Pairing of 40 active spin-½ fermions in momentum shells of a periodic square: quasi-spin bounds

Above one frozen level, the model keeps six levels at ε = 0, 1, 3, 4, 7, 8 (in model units), with room for 4, 4, 4, 8, 4, 4 time-reversed pairs. Of the 40 spin-½ fermions, one in level 4 and one in level 6 stay unpaired (seniority 2), and their fixed energy 12 is left out. With p_j pairs in level j, and S₊ = Σ S_j₊ creating a pair in any state,
H = 2 p₂ + 6 p₃ + 8 p₄ + 14 p₅ + 16 p₆ − G S₊S₋, G = 0.5.
Bound the lowest energy E in this sector.

Bounds are rounded outwards (lower ones down, upper ones up), and the terms that go into them to the safe side. Gaps come from the printed numbers, unless stated otherwise.

Blocking leaves Ω = 4, 4, 4, 7, 4, 3 places for 19 pairs. The levels are quasi-spins 2, 2, 2, 7/2, 2, 3/2, with S_j₊S_j₋ = p_j(Ω_j − p_j + 1). The Fermi sea p = (4, 4, 4, 7, 0, 0) gives E ≤ 88 − 0.5·(4·1 + 4·1 + 4·1 + 7·1) = 78.5. The total quasi-spin is ≤ 13, so its Casimir gives S₊S₋ ≤ 19·8 = 152 and E ≥ 88 − 0.5·152 = 12. The state φ that attains 152 fills each level to 19/26, and has energy (19/26)·192 − 76 ≤ 64.31.

Schur complement. The state φ draws 19 of 26 places without replacement, so its energy variance is (19·7/25)·[2160/26 − (192/26)²] ≤ 151.857. Orthogonal to φ the quasi-spin is ≤ 12, so S₊S₋ ≤ 18·7 and H ≥ 88 − 0.5·126 = 25. With φ's energy rounded down, the lower root of (64.307 − E)(25 − E) = 151.857 gives E ≥ 21.45.

Cauchy–Schwarz. Here the hole ordering S₊S₋ = S₋S₊ + 12 does better. With weights w = 0.11, 0.12, 0.16, 0.23, 0.21, 0.17 of sum 1, S₋S₊ ≤ Σ S_j₋S_j₊/w_j, so H ≥ Σ f_j(p_j) − 6 with convex f_j:
f₁ = −(0.5/0.11)(p + 1)(4 − p), increments −9.09, 0, 9.09, 18.18
f₂ = 2 p − (0.5/0.12)(p + 1)(4 − p), increments −6.33, 2.00, 10.33, 18.67
f₃ = 6 p − (0.5/0.16)(p + 1)(4 − p), increments −0.25, 6.00, 12.25, 18.50
f₄ = 8 p − (0.5/0.23)(p + 1)(7 − p), increments −2.87, 1.48, 5.83, 10.17, 14.52, 18.87, 23.22
f₅ = 14 p − (0.5/0.21)(p + 1)(4 − p), increments 9.24, 14.00, 18.76, 23.52
f₆ = 16 p − (0.5/0.17)(p + 1)(3 − p), increments 13.06, 18.94, 24.82
The 19 smallest increments end at 18.50 (next: 18.67) and give p = (4, 3, 4, 5, 2, 1), so E ≥ 0 − 10.667 + 24 + 13.913 + 13.714 + 4.235 − 6 ≥ 39.19.

Two-level pieces. Write H as a sum of five pieces, each with one step of the spectrum and a share of G, so that E is at least the sum of their minima. With q pairs above level k, a piece is tridiagonal in q, for two quasi-spins that Perron–Frobenius makes maximal.
k | piece | quasi-spins | q | lowest ≥
1 | 2 q − 0.005 S₊S₋ | 2, 11 | 15 to 19 | 29.374
2 | 4 q − 0.095 S₊S₋ | 4, 9 | 11 to 18 | 33.412
3 | 2 q − 0.075 S₊S₋ | 6, 7 | 7 to 14 | 6.635
4 | 6 q − 0.265 S₊S₋ | 19/2, 7/2 | 0 to 7 | −15.977
5 | 2 q − 0.06 S₊S₋ | 23/2, 3/2 | 0 to 3 | −6.497
Piece 1 has diagonal (29.38, 31.41, 33.46, 35.53, 37.62) and off-diagonal −0.005·(√448, √612, √540, √304). Shifted by −29.374, its pivots are 0.00600, 0.169, 4.00, 6.15, 8.2 > 0.
Piece 2 has diagonal (34.88, 38.69, 42.88, 47.45, 52.4, 57.73, 63.44, 69.53) and off-diagonal −0.095·(√672, √1092, √1260, √1200, √960, √612, √252). Shifted by −33.412, its pivots are 1.47, 1.15, 0.873, 1.02, 8.33, 23.3, 29.8, 36 > 0.
Piece 5 has diagonal (−5.7, −4.66, −3.38, −1.86) and off-diagonal −0.06·(√285, √432, √357). Shifted by 6.497, its pivots are 0.797, 0.550, 0.288, 0.17 > 0.
Summing all five, E ≥ 46.94.

Barta. No off-diagonal element of H is positive, so E is at least the least local energy Hψ/ψ of any ψ > 0. With the amplitude Π x_j^p_j on each placement of the 19 pairs, Hψ/ψ = Σ 2ε_j p_j − G[19 + (Σ p_j/x_j)(Σ (Ω_j − p_j) x_j)]. For x = 1, 0.911, 0.735, 0.645, 0.349, 0.332, the five lowest of the 652 fillings p and the highest are
(0, 1, 4, 7, 4, 3): 186 − 0.5·(19 + 37.8901·6.733) ≥ 48.94
(1, 0, 4, 7, 4, 3): 184 − 0.5·(19 + 37.793·6.644) ≥ 48.95
(4, 4, 4, 3, 4, 0): 112 − 0.5·(19 + 29.946·3.576) ≥ 48.95
(4, 4, 0, 4, 4, 3): 144 − 0.5·(19 + 35.09·4.875) ≥ 48.96
(4, 4, 4, 7, 0, 0): 88 − 0.5·(19 + 24.686·2.392) ≥ 48.97
(1, 4, 4, 7, 0, 3): 136 − 0.5·(19 + 30.722·4.396) ≥ 58.97
So E ≥ 48.94.

The projected BCS state (S₁₊ + 0.89 S₂₊ + 0.68 S₃₊ + 0.59 S₄₊ + 0.34 S₅₊ + 0.28 S₆₊)¹⁹|blocked⟩/19! has a squared norm of about 0.00765, the t¹⁹ coefficient of (1 + t)⁴ (1 + 0.7921 t)⁴ (1 + 0.4624 t)⁴ (1 + 0.3481 t)⁷ (1 + 0.1156 t)⁴ (1 + 0.0784 t)³. It has ⟨p⟩ ≈ 3.62, 3.54, 3.26, 5.36, 2.02, 1.21 and, from unrounded values, Σ 2ε_j⟨p_j⟩ ≤ 117.0561 and ⟨S₊S₋⟩ ≥ 128.979, so E ≤ 117.0561 − 0.5·128.979 ≤ 52.567. Barta's least and greatest local energies Hψ/ψ for a converged ψ > 0 (652 components, 30 ms) give 52.548 ≤ E ≤ 52.549, with ⟨p⟩ ≈ 3.62, 3.54, 3.26, 5.34, 2.02, 1.22. That upper bound is a gain of 25.951 on the sea, of which this projected state misses 0.069%.

The column G = 0.5 gives the gap from each lower bound above to 52.549, as a share of that gain. The other two use their own gains, and retuned, unrounded bounds.
method | G = 0.125 | G = 0.5 | G = 2 | time
Casimir | 4560% | 156% | 23% | <1 ms
Schur | 4468% | 120% | 4.4% | <1 ms
Cauchy–Schwarz | 366% | 51% | 31% | 40 ms
two-level pieces | 118% | 22% | 0.87% | 0.1 s
Barta | 403% | 14% | 0.43% | 50 ms